Handy–Bessis bounds for the potential 0.5x³ + 5x on x > 0

A particle is held in x > 0 by a hard wall, where ψ = 0. It has H = ½p² + V, with V = 0.5x³ + 5x and ħ = m = 1. Bound the lowest level, E₀.

Bounds, including derived ones, are rounded outwards (lower ones down, upper ones up). Widths and widening factors come from the printed numbers.

The lowest state has no node, so μₜ = ∫xᵗψ dx are the moments of a positive measure. For a test function h, (H − E)h = R with
  R = −0.5h″ + (0.5x³ + 5x − E)h.
At E = E₀, ∫Rψ dx = −σh(0), where σ = 0.5|ψ′| at x = 0. Taking h = xᵗ gives
  0.5μₜ₊₃ + 5μₜ₊₁ − Eμₜ − 0.5t(t − 1)μₜ₋₂ + σδₜ₀ = 0
With μ₀ = 1, in terms of E, μ₁, μ₂ and μ₃,
  σ = E − 5μ₁ − 0.5μ₃
  μ₄ = 2Eμ₁ − 10μ₂
  μ₅ = 2 + 2Eμ₂ − 10μ₃
  μ₆ = 6μ₁ − 20Eμ₁ + 100μ₂ + 2Eμ₃

Their Hankel matrix must be positive, also when weighted by x. For instance,
  μ₂μ₄ − μ₃² = 2Eμ₁μ₂ − 10μ₂² − μ₃² ≥ 0
  μ₃μ₅ − μ₄² = 2μ₃ − 4E²μ₁² + 40Eμ₁μ₂ − 100μ₂² + 2Eμ₂μ₃ − 10μ₃² ≥ 0
Where that fails, some h has R > 0 and is not negative at a wall, which the integral above forbids at E₀. At E = 4.7,
  h = x³ − 3x² + 2.5x + 0.04
  h″ = 6x − 6
  R = 0.5x⁶ − 1.5x⁵ + 6.25x⁴ − 19.68x³ + 26.6x² − 14.55x + 2.812
R is positive for x > 0, with minimum 0.078 at x ≈ 0.496. As h > 0 too, the local energy E + R/h exceeds E, and E₀ > 4.7 (Barta).
At E = 7,
  h = x⁵ − 5x⁴ + 7.5x³ − 1.3x² − 3.1x + 0.05
  h″ = 20x³ − 60x² + 45x − 2.6
  R = 0.5x⁸ − 2.5x⁷ + 8.75x⁶ − 32.65x⁵ + 70.95x⁴ − 68.975x³ + 23.6x² − 0.55x + 0.95
R is positive for x > 0, with minimum 0.060 at x ≈ 1.04. Here h(0) = 0.05, and h changes sign at x ≈ 0.0160 and 1.45. Kept only where h < 0, so that hR < 0, the test function is a trial state of energy below E, so E₀ < 7.
The table has the best bounds found as more moments are used, each with an exactly checked h. Diagonalization guides the search for E. The interval's width is relative to the first excitation energy, E₁ − E₀ ≈ 5.03.

moments up to | matrix size | E₀ | width | seconds
x⁴ | 3 | ≥ −0.1 | — | 0.04
x⁶ | 4 | ≥ 4.9 | — | 0.03
x⁸ | 5 | [5.0, 6.6] | 0.32 | 0.04
x¹⁰ | 6 | [5.59, 5.79] | 0.040 | 0.04
x¹² | 7 | [5.696, 5.749] | 0.011 | 0.04
x¹⁴ | 8 | [5.7013, 5.7075] | 0.0012 | 0.06
x¹⁶ | 9 | [5.70428, 5.70485] | 1.1×10⁻⁴ | 0.08
x²⁰ | 11 | [5.7047659, 5.7047710] | 1.0×10⁻⁶ | 0.1
x²⁴ | 13 | [5.70476902, 5.70476908] | 1.2×10⁻⁸ | 0.2

With moments up to x¹⁰: leaving out the matrix weighted by x widens the interval to [5.45, 5.79], by a factor of 1.7. Any positive factor may multiply both the measure and the test function, which changes the recursion. With moments up to x¹⁰, and factors scaled to the diagonalized state's size:

factor | E₀ | width
exp(−x) | [5.690, 5.82] | 0.026
exp(−2x) | [5.662, 5.723] | 0.012
exp(−6x) | [5.661, 5.747] | 0.017
exp(−0.6x²) | [5.698, 5.710] | 0.0024
exp(−1.4x²) | [5.7011, 5.7060] | 9.7×10⁻⁴
exp(−4x²) | ≤ 6.3 | —

With the factor exp(−1.4x²),
  R = −0.5h″ + 2.8xh′ + (0.5x³ − 3.92x² + 5x + 1.4 − E)h
  0.5μₜ₊₃ − 3.92μₜ₊₂ + 5μₜ₊₁ + [1.4(2t + 1) − E]μₜ − 0.5t(t − 1)μₜ₋₂ + σδₜ₀ = 0
At E = 5.7,
  h = x⁷ + 200x⁶ − 900x⁵ + 1860x⁴ − 1240x³ − 105x² + 3280x + 0.1
  h′ = 7x⁶ + 1200x⁵ − 4500x⁴ + 7440x³ − 3720x² − 210x + 3280
  h″ = 42x⁵ + 6000x⁴ − 18000x³ + 22320x² − 7440x − 210
  R = 0.5x¹⁰ + 96.08x⁹ − 1229x⁸ + 5473.3x⁷ − 9911.2x⁶ + 5357.3x⁵ + 5685.6x⁴ − 9466.55x³ + 5103.108x² − 1199.5x + 104.57
R is positive for x > 0, with minimum 0.98 at x ≈ 0.264. Also h > 0, so E₀ > 5.7.
At E = 5.74,
  h = x⁵ − 4x⁴ + 3.5x³ − 0.1x² − 10x + 0.004
  h′ = 5x⁴ − 16x³ + 10.5x² − 0.2x − 10
  h″ = 20x³ − 48x² + 21x − 0.2
  R = 0.5x⁸ − 5.92x⁷ + 22.43x⁶ − 24.11x⁵ − 14.548x⁴ + 42.912x³ − 26.14168x² + 4.92x + 0.08264
R is positive for x > 0, with minimum 0.010 at x ≈ 0.537. Here h(0) = 0.004, and h changes sign at x ≈ 4.00×10⁻⁴ and 3.22, so E₀ < 5.74.

moments up to | E₀ with this factor | width | seconds
x⁴ | ≥ −7.2 | — | 0.04
x⁶ | [1.0, 5.96] | 0.99 | 0.06
x⁸ | [5.44, 5.730] | 0.058 | 0.05
x¹⁰ | [5.7011, 5.7060] | 9.7×10⁻⁴ | 0.06
x¹² | [5.70464, 5.704779] | 2.8×10⁻⁵ | 0.05
x¹⁴ | [5.704762, 5.704779] | 3.4×10⁻⁶ | 0.06
x¹⁶ | [5.7047684, 5.7047707] | 4.6×10⁻⁷ | 0.08
x²⁰ | [5.70476903, 5.70476905] | 4.0×10⁻⁹ | 0.2

E₀ is concave in the coefficient of x³ in V, with slope ⟨x³⟩. The same method gives E₀ ≥ 5.600475 at 0.3 and E₀ ≥ 5.8020364 at 0.7. The chords to E₀ ≤ 5.70476905 at 0.5 put ⟨x³⟩ in [0.486, 0.522], and diagonalization gives 0.502.

Let E* be the lowest level for V = 0.5x³ + 2.5x. With test functions exp(−1.4x²) h,
  R = −0.5h″ + 2.8xh′ + (0.5x³ − 3.92x² + 2.5x + 1.4 − E)h
  0.5μₜ₊₃ − 3.92μₜ₊₂ + 2.5μₜ₊₁ + [1.4(2t + 1) − E]μₜ − 0.5t(t − 1)μₜ₋₂ + σδₜ₀ = 0
  σ = −1.4 + E − 2.5μ₁ + 3.92μ₂ − 0.5μ₃
  μ₄ = −8.4μ₁ + 2Eμ₁ − 5μ₂ + 7.84μ₃
  μ₅ = (1250 − 41160μ₁ + 9800Eμ₁ − 33250μ₂ + 1250Eμ₂ + 35291μ₃)/625
At E = 2,
  h = x⁷ − 8x⁶ + 26x⁵ − 42x⁴ + 37x³ − 17x² + 6x + 1
  h′ = 7x⁶ − 48x⁵ + 130x⁴ − 168x³ + 111x² − 34x + 6
  h″ = 42x⁵ − 240x⁴ + 520x³ − 504x² + 222x − 34
  R = 0.5x¹⁰ − 7.92x⁹ + 46.86x⁸ − 123.92x⁷ + 118.54x⁶ + 68.86x⁵ − 163.06x⁴ − 36.92x³ + 178.08x² − 95.3x + 16.4
R is positive for x > 0, with minimum 1.2 at x ≈ 0.391. Also h > 0, so E* > 2.
At E = 3.97,
  h = x⁵ − 7x⁴ − 2x² − 21x + 0.02
  h′ = 5x⁴ − 28x³ − 4x − 21
  h″ = 20x³ − 84x² − 4
  R = 0.5x⁸ − 7.42x⁷ + 29.94x⁶ − 7.07x⁵ − 63.07x⁴ + 67.33x³ − 16.6384x² − 4.78x + 1.9486
R is positive for x > 0, with minimum 0.063 at x ≈ 0.482. Here h(0) = 0.02, and h changes sign at x ≈ 9.52×10⁻⁴ and 7.10, so E* < 3.97.
Moments up to x²⁰ put E* in [3.89080520, 3.89080521], and E* − E₀ in [−1.81396385, −1.81396382].